Where the heavier nuclei go in HeH₄⁵⁺ as a piece of the face-centred cubic lattice

Sites 1–5 are fixed at (0,0,1), (1,0,0), (2,0,1), (3,0,0) and (3,1,1), in units of 1.8/√2. Arrangement I has He on 1; II has He on 2; III has He on 3; IV has He on 4; V has He on 5. The other sites hold protons. An electron in ℝ³ has H = −½Δ − Σ Zᵢ/rᵢ in atomic units, Zᵢ being the 5 charges and rᵢ its distances to them. How do I, II, III, IV and V rank by the ground energy E, and by E + U with the nuclear repulsion U?

Bounds are rounded outwards (lower ones down, upper ones up). Differences and the percentage come from the printed bounds.

First, each one's point group, its repulsion, and the upper bound from an atomic orbital exp(−Zᵢrᵢ) on the best site:
I (C₁): U = 6/1.8 + 3/√6.48 + 1/√9.72 + 4/√16.2 is in [5.82640, 5.82641]. Site 1 feels the potential 1/1.8 + 1/2.55 + 2/4.02 ≈ 1.45, and gives E ≤ −3.44.
II (C₁): U = 7/1.8 + 3/√6.48 + 2/√9.72 + 2/√16.2 is in [6.20580, 6.20581]. Site 2 feels the potential 2/1.8 + 1/2.55 + 1/3.12 ≈ 1.82, and gives E ≤ −3.82.
III (C₁): U = 8/1.8 + 3/√6.48 + 1/√9.72 + 2/√16.2 is in [6.44060, 6.44061]. Site 3 feels the potential 3/1.8 + 1/2.55 ≈ 2.06, and gives E ≤ −4.05.
IV (C₁): U = 7/1.8 + 3/√6.48 + 1/√9.72 + 3/√16.2 is in [6.13350, 6.13351]. Site 4 feels the potential 2/1.8 + 1/2.55 + 1/4.02 ≈ 1.75, and gives E ≤ −3.74.
V (C₁): U = 7/1.8 + 2/√6.48 + 2/√9.72 + 3/√16.2 is in [6.06141, 6.06142]. Site 5 feels the potential 2/1.8 + 1/3.12 + 1/4.02 ≈ 1.68, and gives E ≤ −3.67.

By Lieb's monotonicity theorem, E can't fall if none of the 10 distances shrinks. No matching of equal nuclei does that for any two of I, II, III, IV and V.

Write E = −k²/2. Relative to −½Δ + k²/2, each k/rᵢ has the eigenvalue 1/n on the nth shell of Sturmians (hydrogen orbitals with exponent k) about its site. Raising these to 1/(N+1) past shell N can only strengthen the attraction, and dropping them only weaken it, so finite matrices enclose E (Birman–Schwinger). The table has these enclosures, and how many of the 10 pairs they order.
N | I | II | III | IV | V | by E | by E+U | time
2 | [−5.57, −2.32] | [−5.57, −2.51] | [−5.58, −2.66] | [−5.57, −2.56] | [−5.57, −2.53] | 0 | 0 | 60 ms
4 | [−4.09, −2.99] | [−4.22, −3.41] | [−4.35, −3.68] | [−4.23, −3.36] | [−4.21, −3.27] | 0 | 0 | 0.1 s
6 | [−3.71, −3.27] | [−3.99, −3.71] | [−4.18, −3.97] | [−3.97, −3.62] | [−3.91, −3.55] | 2 | 0 | 0.4 s
9 | [−3.58, −3.42] | [−3.912, −3.820] | [−4.121, −4.053] | [−3.88, −3.76] | [−3.82, −3.69] | 7 | 0 | 5.8 s

N = 9 leaves open II/IV, II/V, IV/V in E, and I/II, I/III, I/IV, I/V, II/III, II/IV, II/V, III/IV, III/V, IV/V in E + U. The ground state is invariant under its point group, and the same shells give a floor ρ under the second invariant level. So an invariant Gaussian trial function with variance σ² has Temple's E ≥ ⟨H⟩ − σ²/(ρ − ⟨H⟩).
I: 565 functions (9.0 s) give E ≤ ⟨H⟩ ≤ −3.513959 and σ² ≤ 0.000112; with ρ = −2.99, E(I) ≥ −3.513959 − 0.000112/0.523959 ≥ −3.51418.
II: 565 functions (9.1 s) give E ≤ ⟨H⟩ ≤ −3.875162 and σ² ≤ 0.000128; with ρ = −2.98, E(II) ≥ −3.875162 − 0.000128/0.895162 ≥ −3.87531.
III: 565 functions (8.7 s) give E ≤ ⟨H⟩ ≤ −4.094070 and σ² ≤ 0.000144; with ρ = −2.78, E(III) ≥ −4.094070 − 0.000144/1.31407 ≥ −4.09418.
IV: 565 functions (8.6 s) give E ≤ ⟨H⟩ ≤ −3.831794 and σ² ≤ 0.000129; with ρ = −2.94, E(IV) ≥ −3.831794 − 0.000129/0.891794 ≥ −3.83194.
V: 565 functions (9.1 s) give E ≤ ⟨H⟩ ≤ −3.766632 and σ² ≤ 0.000117; with ρ = −2.95, E(V) ≥ −3.766632 − 0.000117/0.816632 ≥ −3.76678.

With the best bounds above, the differences in E are II − III in [0.21876, 0.21902], IV − II in [0.04322, 0.04352], V − IV in [0.06501, 0.06531] and I − V in [0.25245, 0.25283]. So III < II < IV < V < I. The widest enclosure is 0.038% of the least difference between III and I, 0.57989. The differences in E + U are IV − V in [0.00677, 0.00709], I − IV in [0.01050, 0.01090], II − I in [0.01803, 0.01843] and III − II in [0.01577, 0.01605]. So V < IV < I < II < III. IV beats I and V beats I in spite of more repulsion.